Classical Heisenberg spins on the kagome bilayer, with J₁, J₁′ and J₃

The infinite kagome bilayer consists of the integer points (x, y, z) with z = 0 or 1, and x and y not both even, with metric R² = x² + xy + y² + z². Each site has a classical unit vector S in three dimensions, and H = Σ J Sᵢ·Sⱼ, counting each pair once, with couplings labelled by symmetry class.

class | R² | example | pairs per site
1 | 1 | (1,0,0) to (0,1,0), Δz = 0 | 2
1′ | 1 | (1,0,0) to (1,0,1), Δz = ±1 | 1/2
3 | 3 | (−1,0,0) to (0,1,0) | 2

Bound the ground-state energy per site, E₀, for (J₁, J₁′, J₃) = (−3, 2, 1), (−10, 8, 1), (−20, 12, 15) and (−3, 1, 1).

The Luttinger–Tisza method relaxes |S| = 1 on every site to ⟨|S|²⟩ = 1 on average. The energy is then a quadratic form in Fourier modes, so E₀ ≥ min λ(k), where λ is the lowest eigenvalue of Λ = ½ Σ J e^(ik·r), summed over the separations r from one sublattice to another. Here k·r = ux + vy, and the sublattices are those of (0,1,0), (1,0,0), (0,1,1), (1,0,1), (1,1,0) and (1,1,1). The nonzero upper entries are
Λ₁₂ = Λ₃₄ = J₁ cos(u−v) + J₃ cos(u+v)
Λ₁₃ = Λ₂₄ = Λ₅₆ = (1/2)J₁′
Λ₁₅ = Λ₃₆ = J₁ cos u + J₃ cos(u−2v)
Λ₂₅ = Λ₄₆ = J₁ cos v + J₃ cos(2u−v)

Symmetric points of the zone, with some exact eigenvalues, are:
k₁ = (0°, 0°): (−2J₁ − J₁′ − 2J₃)/2 (×2), (J₁′ − 2J₁ − 2J₃)/2 (×2), (4J₁ − J₁′ + 4J₃)/2, (4J₁ + J₁′ + 4J₃)/2
k₂ = (90°, 0°): (2J₁ − J₁′ − 2J₃)/2, −J₁′/2, (2J₃ − 2J₁ − J₁′)/2, (2J₁ + J₁′ − 2J₃)/2, J₁′/2, (J₁′ + 2J₃ − 2J₁)/2
k₃ = (−60°, 60°): (J₁ − J₁′ − 2J₃)/2 (×2), (J₁ + J₁′ − 2J₃)/2 (×2), (4J₃ − 2J₁ − J₁′)/2, (J₁′ + 4J₃ − 2J₁)/2

For (−3, 2, 1), in terms of each class's mean C = ⟨Sᵢ·Sⱼ⟩, the energy per site is E = −6C₁ + C₁′ + 2C₃ ≥ −9. A squared sum of the spins a, b, c, … of a cluster is never negative, and averaging it over the cluster's symmetry images constrains these means. Brackets give the classes of its pairs.
On the 4-site cluster a (−1,0,0), b (1,0,0), c (−1,1,0), d (0,1,0) [ac, bd, cd in class 1; ad, bc in 3; ab in a further class 4″, with R² = 4], ⟨|b + 2c − a − 2d|²⟩ = 10 − 16C₁ + 8C₃ − 2C₄″, so 5 − 8C₁ + 4C₃ − C₄″ ≥ 0. On the 4-site cluster a (1,−1,0), b (−1,0,0), c (1,0,0), d (0,1,0) [ac, cd in 1; ab, ad, bd in 3; bc in 4″], ⟨|b + 3c − 2a − 2d|²⟩ = 18 − 24C₁ + 6C₄″, so 3 − 4C₁ + C₄″ ≥ 0. Adding these two cancels C₄″ and leaves 8 − 12C₁ + 4C₃ ≥ 0, or L₁ = 2 − 3C₁ + C₃ ≥ 0. So E + 5 = 2L₁ + (1 + C₁′) ≥ 0.
In floating point, λ = −5, −5, −7/2 at the symmetric points. The least found is −5, at k₁ and k₂.
Collinear spins at azimuth k·r + φ on the site at r (one φ for each sublattice), with k = (0°, 0°), φ = (0°, 0°, 180°, 180°, 0°, 180°), all at polar angle 90° (as whenever none is given), have C = (1, −1, 1) and E = −5. So E₀ = −5. Relative to the size of the upper bound, the gaps were 80% (bonds) and 0 (squares). The lower bound used only ⟨|S|²⟩ = 1, so it holds for every mode. The uniform mode has eigenvalue −3, so at magnetization M, E ≥ −5 + 2M², and a field h ≥ 4, which adds −hM, saturates the spins.

For (−10, 8, 1), E = −20C₁ + 4C₁′ + 2C₃ ≥ −26. Better, E + 22 = 2L₁ + 14(1 − C₁) + 4(1 + C₁′) ≥ 0.
Here λ = −22, −15, −10 at the symmetric points. The least found is −22, at k₁.
Collinear spins with k = (0°, 0°), φ = (0°, 0°, 180°, 180°, 0°, 180°) have C = (1, −1, 1) and E = −22. So E₀ = −22. The gaps were 18% (bonds) and 0 (squares).

For (−20, 12, 15), E = −40C₁ + 6C₁′ + 30C₃ ≥ −76.
On (1,−1,0), (−1,0,0), (0,1,0) [all pairs in class 3], ⟨|a + b + c|²⟩ = 3 + 6C₃, so L₂ = 1 + 2C₃ ≥ 0. So E + 41 = (40/3)L₁ + (25/3)L₂ + 6(1 + C₁′) ≥ 0.
Here λ = −16, −41, −31 at the symmetric points. The least found is −41, at k₂.
Coplanar spins with k = (60°, −60°), φ = (0°, −120°, 180°, 60°, −60°, 120°) have C = (1/4, −1, −1/2) and E = −31. Noncoplanar spins, optimized in the 24-site cell with periods (4,0,0), (0,4,0) (directions not listed), have C = (1/2, −1, −1/2) and E = −41. So E₀ = −41. The gaps were 85% (bonds) and 0 (squares).

For (−3, 1, 1), E = −6C₁ + (1/2)C₁′ + 2C₃ ≥ −17/2. Better, E + 9/2 = 2L₁ + (1/2)(1 + C₁′) ≥ 0.
Here λ = −9/2, −9/2, −3 at the symmetric points. The least found is −9/2, at k₁ and k₂.
Collinear spins with k = (0°, 0°), φ = (0°, 0°, 180°, 180°, 0°, 180°) have C = (1, −1, 1) and E = −9/2. So E₀ = −9/2. The gaps were 89% (bonds) and 0 (squares).